Certified bond orders and spin densities of the anion of methylenecyclopropene in the Hubbard model

The neutral parent is C₄H₄, with the SMILES C=C1C=C1. Its four carbons, numbered in that order, have one π orbital each, and the four bonds are 1–2–3–4 and 2–4. The Hamiltonian is H = −t Σ hᵢⱼ + U Σ nᵢ↑nᵢ↓, where hᵢⱼ = Σσ (c†ᵢσ cⱼσ + h.c.) hops along a bond. Here t = 1 and U = 1, so energies are in units of t.

Consider the lowest state of this finite lattice model with five π electrons and total spin S = Sᶻ = 1/2, or the equal mixture if there are several. We bound its expectation values of 11 local operators X, such as h₁₂, Sᶻ₃, n₂↑n₂↓ and S₁·S₂. A bond's order is ⟨hᵢⱼ⟩/2.

Bounds are rounded outwards (lower ones down, upper ones up). Ratios and percentages come from the printed numbers.

The Hückel levels are −2.170, −0.311, 1 and 1.481, so five free electrons leave an open shell, with one in the orbital at 1. Atom by atom, the frontier orbital is (0, 0, 0.71, −0.71) at 1. A numerical eigenvector of spin 1/2 over 24 determinants shows that the lowest doublet has ⟨H⟩ ≤ −2.5368, against −2.4929 for the best determinant found, a correlation energy of 0.0439. So that doublet's ⟨X⟩ lies between the least and greatest values over all moments that obey its ceiling on ⟨H⟩, make ⟨A†B⟩ a positive semidefinite matrix, and have ⟨A†Z⟩ = 0 for Z = Σnᵢ − 5 and the total Sᶻ − 1/2 and S⁺. They are also invariant under the symmetry (3↔4). A and B run over 1, cᵢσ, nᵢ, nᵢ↑nᵢ↓, cᵢ↑cᵢ↓ and the spins Sᵢ and the families below, together with adjoints, spin-rotated images and i ↔ j.

level | added | moments | ⟨H⟩ ≥ | room under the ceiling | room/correlation energy | seconds for all X
1 | nᵢ↓cᵢ↑ on the 4 atoms | 80 | −2.5652 | 0.0284 | 65% | 1.0
2 | Sᶻᵢcⱼ↑ + S⁻ᵢcⱼ↓ on the 4 bonds | 135 | −2.5401 | 0.0033 | 7.5% | 1.9
3 | Sᶻᵢcₖ↑ + S⁻ᵢcₖ↓ on the 2 pairs i, k two bonds apart | 175 | −2.5377 | 0.0009 | 2.1% | 2.5
4 | stationarity conditions, ⟨[H, A†B]⟩ = 0, true of any eigenstate, for A and B of the form cᵢ↑ or nᵢ↓cᵢ↑ | 192 | −2.5376 | 0.0008 | 1.8% | 2.7

Each end of each interval on ⟨X⟩ has its own verified certificate.

X | free electrons | level 1 | level 2 | level 3 | level 4 | symmetry-averaged trial state
h₁₂ | 1.517 | [1.35, 1.66] | [1.488, 1.588] | [1.5164, 1.5657] | [1.5378, 1.5456] | 1.5424
h₂₃ | 0.905 | [0.72, 0.98] | [0.821, 0.906] | [0.8427, 0.8856] | [0.8619, 0.8684] | 0.8646
h₃₄ | 0.635 | [0.53, 0.80] | [0.592, 0.668] | [0.6106, 0.6484] | [0.6260, 0.6337] | 0.6293
h₁₂ − h₃₄ | 0.882 | [0.68, 0.96] | [0.878, 0.936] | [0.8973, 0.9249] | [0.9058, 0.9177] | 0.9131
Sᶻ₁ | 0.000 | [−0.103, 0.092] | [−0.038, −0.001] | [−0.0299, −0.0137] | [−0.0229, −0.0199] | −0.0218
Sᶻ₂ | 0.000 | [−0.073, 0.081] | [−0.019, 0.016] | [−0.0090, 0.0068] | [−0.0029, −0.0003] | −0.0018
Sᶻ₃ | 0.250 | [0.210, 0.287] | [0.255, 0.266] | [0.2593, 0.2639] | [0.2607, 0.2620] | 0.2618
n₁↑n₁↓ | 0.554 | [0.32, 0.57] | [0.419, 0.498] | [0.4395, 0.4793] | [0.4560, 0.4689] | 0.4600
n₂↑n₂↓ | 0.192 | [0.138, 0.276] | [0.183, 0.228] | [0.1946, 0.2171] | [0.2020, 0.2089] | 0.2060
S₁·S₂ | −0.216 | [−0.47, 0.10] | [−0.292, −0.243] | [−0.2801, −0.2559] | [−0.2726, −0.2600] | −0.2683
S₃·S₄ | 0.056 | [−0.20, 0.29] | [0.058, 0.077] | [0.0649, 0.0730] | [0.0667, 0.0707] | 0.0692

Level 1 proves that bond 1–2 has a higher order than 3–4. Level 2 proves that the interaction lowers ⟨S₁·S₂⟩ and that the spin density on atom 1 is negative. Level 3 proves that the interaction raises ⟨n₂↑n₂↓⟩. Subtracting level 4's intervals of h₁₂ and h₃₄ would give [0.9041, 0.9196], 1.30 times as wide as bounding the difference itself.

A worse trial state raises the ceiling. At level 3 the interval for h₃₄ then grows like this:

ceiling raised by | room | interval | width/√room
0 | 0.0009 | [0.6106, 0.6484] | 1.3
0.0008 | 0.0017 | [0.6029, 0.6559] | 1.3
0.002 | 0.0029 | [0.5942, 0.6641] | 1.3
0.01 | 0.0109 | [0.5595, 0.6963] | 1.3

From the first row to the third, the width goes as the room to the power 0.53, near the ½ expected if the least energy at fixed ⟨X⟩ is quadratic in ⟨X⟩.